Effective mass along ∇y from the ground state's density, in a rectangular lattice with plane group p2mg

In the infinite continuum, H = −∇² + (∇²√ρ)/√ρ has ground state √ρ, where

ρ = 1 + 0.25 C₁ − 0.15 C₂ − 0.7 C₃
C₁ = sin x sin y
C₂ = cos 2x
C₃ = cos 2x cos y

The coordinates are the phases of the reciprocal basis vectors, in which ∇² = ∂x² + 2∂y². For small k along ∇y the lowest band is φ|k|². Bound φ = m/m*, which is also a mean-field condensate's superfluid fraction at this density.

Bounds are rounded outwards (lower ones down, upper ones up). Percentages come from the printed numbers.

For periodic u, the state √ρ exp(iκ(y + u)) has energy κ²J, where J = ⟨ρ|∇(y + u)|²⟩ is a mean over the cell. The best u is exact to order κ², so φ = min J/2. Subdividing the cell proves 0.14 ≤ ρ ≤ 1.9, so φ ≥ 0.14. By Cauchy–Schwarz, any conserved current also gives a lower bound. A uniform one gives φ ≥ 1/⟨1/ρ⟩ ≥ 0.79, and straight streamlines (Leggett) the mean of each line's harmonic mean, φ ≥ 0.84. At fixed y, ρ averages to 1, so no u(y) improves on φ ≤ 1.

Any u has a residual r = ∇·ρ∇(y + u), and correcting it would lower J by exactly ⟨r (−∇·ρ∇)⁻¹ r⟩. Replacing ρ there by its extremes puts the minimum between J − R/0.14 and J − R/1.9, where R = ⟨r (−∇²)⁻¹ r⟩. These twelve waves are needed, with −∇²f = tf:

wave | t | mean square
f₁ = sin x cos y | 3 | 1/4
f₂ = cos 2x sin y | 6 | 1/4
f₃ = sin x | 1 | 1/2
f₄ = sin y | 2 | 1/2
f₅ = sin 2y | 8 | 1/2
f₆ = sin 3x | 9 | 1/2
f₇ = sin x cos 2y | 9 | 1/4
f₈ = sin 3x cos y | 11 | 1/4
f₉ = cos 2x sin 2y | 12 | 1/4
f₁₀ = sin 3x cos 2y | 17 | 1/4
f₁₁ = cos 4x sin y | 18 | 1/4
f₁₂ = cos 4x sin 2y | 24 | 1/4

∇y·∇C₁ = 2 f₁, ∇y·∇C₂ = 0 and ∇y·∇C₃ = −2 f₂. So u = 0 has r = 0.5 f₁ + 1.4 f₂ and R = 0.5²×(1/4)/3 + 1.4²×(1/4)/6 ≈ 0.1025, giving 0.633 ≤ φ ≤ 0.974, which gains nothing from below. Next vary u in f₁ and f₂.

−∇·(C₁∇f₁) = f₅ − (3/2) f₉
−∇·(C₂∇f₁) = −(1/2) f₁ + (5/2) f₈
−∇·(C₃∇f₁) = (1/4) f₃ + (3/4) f₆ − (3/4) f₇ + (7/4) f₁₀
−∇·(C₁∇f₂) = −(1/2) f₃ + (3/2) f₆ + (3/2) f₇ − (5/2) f₁₀
−∇·(C₂∇f₂) = f₄ + 5 f₁₁
−∇·(C₃∇f₂) = f₅ + 3 f₁₂

With coefficients c₁ and c₂, J = 2 − 0.25 c₁ − 0.7 c₂ + 0.76875 c₁² + 1.5 c₂². Near its minimum, u = 0.16 f₁ + 0.23 f₂ has J ≈ 1.8980 and
r = 0.008 f₁ + 0.02 f₂ + 0.05675 f₃ + 0.0345 f₄ + 0.121 f₅ − 0.00225 f₆ − 0.17025 f₇ + 0.06 f₈ + 0.06 f₉ + 0.33975 f₁₀ + 0.1725 f₁₁ + 0.483 f₁₂.
Then R ≈ 0.00835 (its largest parts being 29% from f₁₂, 20% from f₁₀ and 19% from f₃), so 0.919 ≤ φ ≤ 0.947. The best u has the symmetry of ∇y·∇ρ, and all such waves up to a cutoff give:

symmetrized waves in u | J/2 ≤ | φ ≥ | φ ≤ | width/(1 − φ) | time
4 with t ≤ 6 | 0.948 | 0.922 | 0.947 | 44% | 0.8 ms
9 with t ≤ 12 | 0.947 | 0.927 | 0.946 | 34% | 0.7 ms
21 with t ≤ 33 | 0.9438 | 0.9416 | 0.9436 | 3.5% | 0.8 ms
49 with t ≤ 81 | 0.94334 | 0.94317 | 0.94333 | 0.28% | 1 ms
109 with t ≤ 187 | 0.9433019 | 0.9432959 | 0.9433015 | 0.0099% | 2 ms
241 with t ≤ 418 | 0.94330043 | 0.94330035 | 0.94330043 | 0.00014% | 5 ms

So 1.06010764 ≤ m*/m ≤ 1.06010774. Second order in ρ − 1 gives 1 − 0.1025/2, which is provably too high, by about 9.6% of 1 − φ. Along ∇x, φ lies in [0.8887, 0.8888], so that direction is heavier.

Changing the modulation gives:

ρ | second order | certified φ
1 + 0.125 C₁ − 0.075 C₂ − 0.35 C₃ | 0.9872 | [0.9869, 0.9870]
1 − 0.15 C₂ − 0.7 C₃ | 0.9592 | [0.9559, 0.9560]
1 + 0.25 C₁ − 0.7 C₃ | 0.9488 | [0.9439, 0.9440]
1 + 0.25 C₁ − 0.15 C₂ | 0.9896 | [0.9897, 0.9898]